Traces of powers of H for an Ising–XXZ model on a star with three arms

Each site has a spin ½ with Pauli matrices X, Y, Z, and a string is a product of these. From symmetries and four moments of the spectrum, bound the lowest eigenvalue E₀ of
  (a) H = −Z₁Z₂ − Z₁Z₃ − Z₁Z₄ + 2X₁X₂ + 2Y₁Y₂
  (b) H = −Z₁Z₂ − Z₁Z₃ − Z₁Z₄ + 3X₁X₄ + 3Y₁Y₄

Bounds are rounded outwards (lower ones down, upper ones up). Percentages come from the rounded numbers as printed.

(a) Let τ be the trace divided by 16, which picks out the constant term. Then τ(H) = 0 and τ(H²) = 1 + 1 + 1 + 4 + 4 = 11. The commuting pairs give
  2(−Z₁Z₂)(−Z₁Z₃) = 2Z₂Z₃
  2(−Z₁Z₂)(−Z₁Z₄) = 2Z₂Z₄
  2(−Z₁Z₂)(2X₁X₂) = 4Y₁Y₂
  2(−Z₁Z₂)(2Y₁Y₂) = 4X₁X₂
  2(−Z₁Z₃)(−Z₁Z₄) = 2Z₃Z₄
  2(2X₁X₂)(2Y₁Y₂) = −8Z₁Z₂
so H² = 11 + 2Z₂Z₃ + 2Z₂Z₄ + 4Y₁Y₂ + 4X₁X₂ + 2Z₃Z₄ − 8Z₁Z₂. Pairing equal strings, τ(H³) = 8 + 2·4 + 2·4 = 24 and τ(H⁴) = 11² + 2² + 2² + 4² + 4² + 2² + 8² = 229.

By Samuelson's inequality, a value taken by a fraction w of a list is within √(variance·(1/w − 1)) of its mean. With w = 1/16, E₀ ≥ −√(11·15) = −√165 ≥ −12.8453. But Z₃ and X₁X₂X₃X₄ commute with H and anticommute with each other, so every level is at least double. Then w = 1/8 and E₀ ≥ −√77 ≥ −8.7750.

The same inequality holds for the spectrum of (H − 3/2)². For (H − a)², the mean is τ(H²) + a² and the variance is τ(H⁴) − τ(H²)² − 4aτ(H³) + 4a²τ(H²). Here the mean is 11 + 9/4 = 53/4 and the variance is 229 − 121 − 144 + 99 = 63. So (E₀ − 3/2)² ≤ 53/4 + √(63·7) = 137/4, and E₀ ≥ 3/2 − √137/2 ≥ −4.3524.

The best mixed state proportional to (H − b)² has as its energy the lower root of τ(H²)x² − τ(H³)x − τ(H²)². From 11x² − 24x − 121 = 0, E₀ ≤ 12/11 − 5√59/11 ≤ −2.4005. To do better, take these blocks side by side (unnormalized, with Z = 1 on ↑):
  5|↑↓↑⟩ − 3|↓↑↑⟩ on sites 1, 2 and 4, with ⟨Z₁⟩ = ⟨Z₁Z₄⟩ = 8/17, ⟨X₁X₂⟩ = ⟨Y₁Y₂⟩ = −15/17, ⟨Z₁Z₂⟩ = −1
  |↑⟩ on site 3, with ⟨Z₃⟩ = 1
A term's mean is the product of its parts' means in the blocks. This gives ⟨H⟩ = 1 − 8/17 − 8/17 + 2·(−15/17) + 2·(−15/17) = −59/17 ≤ −3.4705.

Hence −4.3524 ≤ E₀ ≤ −3.4705, a gap of 25% of the trial energy's depth below the spectrum's mean (at 0). Numerically (uncertified) E₀ ≈ −3.4721, so the lower bound has over 99% of the slack.

(b) Here τ(H²) = 1 + 1 + 1 + 9 + 9 = 21. The commuting pairs give
  2(−Z₁Z₂)(−Z₁Z₃) = 2Z₂Z₃
  2(−Z₁Z₂)(−Z₁Z₄) = 2Z₂Z₄
  2(−Z₁Z₃)(−Z₁Z₄) = 2Z₃Z₄
  2(−Z₁Z₄)(3X₁X₄) = 6Y₁Y₄
  2(−Z₁Z₄)(3Y₁Y₄) = 6X₁X₄
  2(3X₁X₄)(3Y₁Y₄) = −18Z₁Z₄
so H² = 21 + 2Z₂Z₃ + 2Z₂Z₄ + 2Z₃Z₄ + 6Y₁Y₄ + 6X₁X₄ − 18Z₁Z₄. Pairing equal strings, τ(H³) = 18 + 3·6 + 3·6 = 54 and τ(H⁴) = 21² + 2² + 2² + 2² + 6² + 6² + 18² = 849.

With w = 1/16, E₀ ≥ −√(21·15) = −3√35 ≥ −17.7483. But Z₂ and X₁X₂X₃X₄ commute with H and anticommute with each other, so every level is at least double. Then w = 1/8 and E₀ ≥ −7√3 ≥ −12.1244.

The same inequality holds for the spectrum of (H − 5/2)². Here the mean is 21 + 25/4 = 109/4 and the variance is 849 − 441 − 540 + 525 = 393. So (E₀ − 5/2)² ≤ 109/4 + √(393·7) = 109/4 + √2751, and E₀ ≥ −6.4275.

From 21x² − 54x − 441 = 0, E₀ ≤ −3.4738. To do better, take these blocks side by side:
  4|↑↑↓⟩ − 3|↓↑↑⟩ on sites 1, 2 and 4, with ⟨Z₁⟩ = ⟨Z₁Z₂⟩ = 7/25, ⟨X₁X₄⟩ = ⟨Y₁Y₄⟩ = −24/25, ⟨Z₁Z₄⟩ = −1
  |↑⟩ on site 3, with ⟨Z₃⟩ = 1
This gives ⟨H⟩ = −7/25 − 7/25 + 1 + 3·(−24/25) + 3·(−24/25) = −5.32.

Hence −6.4275 ≤ E₀ ≤ −5.32, a gap of 21% of the trial energy's depth below the spectrum's mean (at 0). Numerically E₀ ≈ −5.3246, so the lower bound has over 99% of the slack.